An angle-dependent inverse-square term in two dimensions

(a) In polar coordinates in two dimensions, let K = −∇² + 16r² + V(θ)/r² with V = 2 − (1/2) cos θ + cos 2θ − 2 cos 3θ (ħ²/2m = 1). Decide whether K is bounded below among states odd in θ, and if so enclose its lowest energy E₀ there.
(b) As in (a), with V = 2 − 2 cos θ + cos 2θ − 2 cos 3θ.

Bounds are rounded outwards (lower ones down, upper ones up). Gaps and percentages come from the rounded numbers as printed.

(a) Let Λ be the lowest level among states odd in θ of the angular operator H = −d²/dθ² + V. The radial problem has Λ/r², so by Hardy's inequality K is bounded below in this sector if Λ > 0, and not if Λ < 0. Writing ψ = f(θ) sin θ turns H into −Δ + V on f, where Δf = f″ + 2f′ cot θ, with weight sin²θ, and V gains the constant 1. With c = cos θ ∈ [−1, 1] and the constant 1 included, V = −8c³ + 2c² + 11c/2 + 2.

For real W(θ), integrating ‖f′ + Wf‖² by parts gives H = A†A + U, with A = d/dθ + W and U = V + div W − W², where div W = W′ + 2W cot θ. As A†A ≥ 0, Λ ≥ inf U, and a number lies under U if the difference can be written with no negative term. With W = (bc² + a) sin θ, U = b²c⁶ + (2ab − b²)c⁴ + (5b − 8)c³ + (a² − 2ab + 2)c² + (3a − 2b + 11/2)c + 2 − a², and inf U is largest near a = −0.370 and b = 1.85. For W = (2c² − 1/2) sin θ,
  div W = 10c³ − 11c/2 and W² = −4c⁶ + 6c⁴ − 9c²/4 + 1/4
  U = 4c⁶ − 6c⁴ + 2c³ + 17c²/4 + 7/4
  U − 7/4 = 4c⁶ − 6c⁴ + 2c³ + 17c²/4 = c²(c + 7/8)²[4(c − 7/8)² + 1/8] + c²(57c/32 + 1853/1024) ≥ 0
so Λ ≥ 7/4 = 1.75.

Take f = 1 − c/2, so that f′ = (1/2) sin θ. Averaging over the normalized measure, ⟨cⁿ⁺²⟩/⟨cⁿ⟩ = (n + 1)/(n + 4) and odd moments vanish, so ⟨c²⟩ = 1/4 and ⟨c⁴⟩ = 1/8. Then
  norm = ⟨c²/4 − c + 1⟩ = 1/16 + 1 = 17/16
  kinetic = ⟨−c²/4 + 1/4⟩ = −1/16 + 1/4 = 3/16
  potential = ⟨−2c⁵ + 17c⁴/2 − 69c³/8 − 3c² + 7c/2 + 2⟩ = 17/16 − 3/4 + 2 = 37/16
and Λ ≤ (3/16 + 37/16)/(17/16) = 40/17 < 2.36.

So K is bounded below in this sector. Its Friedrichs extension has E₀ = 8(1 + √Λ), which increases with Λ: E₀ ≥ 8(1 + √(7/4)) = 8 + 4√7 > 18.58 and E₀ ≤ 8(1 + √(40/17)) = 8 + 16√170/17 < 20.28.

So 18.58 ≤ E₀ ≤ 20.28, a gap of 8.5% of E₀ itself. Numerically (uncertified) E₀ ≈ 19.971. On the same scale the lower bound misses it by 7.0%, and the upper by 1.5%.

(b) With c = cos θ ∈ [−1, 1] and the constant 1 included, V = −8c³ + 2c² + 4c + 2.

With W = ac² sin θ, U = a²c⁶ − a²c⁴ + (5a − 8)c³ + 2c² + (4 − 2a)c + 2, and inf U is largest near a = 1.78. For W = (5c²/3) sin θ,
  div W = 25c³/3 − 10c/3 and W² = 25c⁴/9 − 25c⁶/9
  U = 25c⁶/9 − 25c⁴/9 + c³/3 + 2c² + 2c/3 + 2
  U − 15/8 = (8/9)(c + 3/8)² + (25/9)c²(c² − 1/2)² + c²(c/3 + 5/12) ≥ 0
so Λ ≥ 15/8 > 1.87.

Take f = 1 + c/5, so that f′ = −(1/5) sin θ. Averaging over the normalized measure, ⟨cⁿ⁺²⟩/⟨cⁿ⟩ = (n + 1)/(n + 4) and odd moments vanish, so ⟨c²⟩ = 1/4 and ⟨c⁴⟩ = 1/8. Then
  norm = ⟨c²/25 + 2c/5 + 1⟩ = 1/100 + 1 = 101/100
  kinetic = ⟨−c²/25 + 1/25⟩ = −1/100 + 1/25 = 3/100
  potential = ⟨−8c⁵/25 − 78c⁴/25 − 176c³/25 + 92c²/25 + 24c/5 + 2⟩ = −39/100 + 23/25 + 2 = 253/100
and Λ ≤ (3/100 + 253/100)/(101/100) = 256/101 < 2.54.

So K is bounded below in this sector. Its Friedrichs extension has E₀ = 8(1 + √Λ), which increases with Λ: E₀ ≥ 8(1 + √(15/8)) = 8 + 2√30 > 18.95 and E₀ ≤ 8(1 + √(256/101)) = 8 + 128√101/101 < 20.74.

So 18.95 ≤ E₀ ≤ 20.74, a gap of 8.8% of E₀ itself. Numerically (uncertified) E₀ ≈ 20.422. On the same scale the lower bound misses it by 7.2%, and the upper by 1.6%.